Temple and Schur bounds for Fe₂Co as a sulfide-bridged linear trimer

Site 1 is Co²⁺ (s = 3/2); site 2 is Fe²⁺ (s = 2); site 3 is Fe³⁺ (s = 5/2). H = Σ J Sᵢ·Sⱼ over 3 bonds (model values, cm⁻¹):
J = 200 on 2–3
J = 170 on 1–3
J = 150 on 1–2
Bound E(S), the lowest energy of total spin S, and find the ground state's spin.

Bounds are rounded outwards (lower ones down, upper ones up), and the squared elements w and the terms of Schur's sum are rounded up. Errors and differences come from the printed numbers.

With S(…) summing spins, H is H₀ = 200 S₂·S₃ + 170 S₁·S(2,3) plus V = −20 S₁·S₂. If S(2,3) has spin a, H₀ has Kambe's levels ε = 15 a(a+1) + 85 S(S+1) − 1793.75. Also −20 S₁·S₂ ≥ −20×(3/2)×2 = −60.

By Weyl, a sector's nth level is at least its nth ε − 60; ρ is this bound for n = 2. Its first Kambe state has ⟨H⟩ = η ≥ E, where each bond of V adds J × projection factors × the dot product of the groups it joins. V's squared elements w to other states follow from 6j symbols, and only nonzero ones are listed. Temple gives E ≥ η − Σw/(ρ − η) if η < ρ. The Schur complement gives E ≥ L if L < ρ and Σ w/(ε − 60 − L) ≤ η − L.

S = 1, 3 multiplets: a = 1/2 at ε = −1612.5, 3/2 at −1567.5, 5/2 at −1492.5.
  η = −1612.5 − 20×(−4/3)×(−5/4) = −9875/6, between −1645.84 and −1645.83, and ρ = −1627.5.
  To a = 3/2 at −1567.5: w = 20²×35/9 < 1556
  Temple: E ≥ −1645.84 − 1556/18.33 ≥ −1730.8, worse than Weyl's −1672.5.
  Schur: L = −1677.2 works, as 1556/49.7 ≤ 31.31 ≤ 31.36. Weyl's −1672.5 is better.

S = 0, 1 multiplet: a = 3/2 at ε = −1737.5.
  η = −1737.5 − 20×(2/15)×(−15/4) = −1727.5, which is E.

Diagonalization certifies −1661.81 ≤ E(1) ≤ −1661.80. Errors from that upper end, relative to η − E ≈ −1645.83 + 1661.8 = 15.97, with Schur and Ritz keeping the lowest Kambe states exactly:
  Weyl: ≥ −1672.5 (67%)
  Temple: ≥ −1730.8 (432%)
  1 state: ≥ −1677.2 (96.4%), ≤ −1645.83 (100%)
  2 states: ≥ −1662.33 (3.3%), ≤ −1661.22 (3.6%)
Second-order perturbation theory, −1645.83 − 1556/45 ≈ −1680.4, is too low by 116% of η − E.

For other spins Weyl gives E(2) ≥ −1332.5 from a = 1/2, E(3) ≥ −777.5 from a = 3/2, E(4) ≥ −22.5 from a = 5/2, and no less for the rest. So S = 0 is lowest, by between −1661.81 + 1727.5 = 65.69 and −1661.8 + 1727.5 = 65.7 cm⁻¹.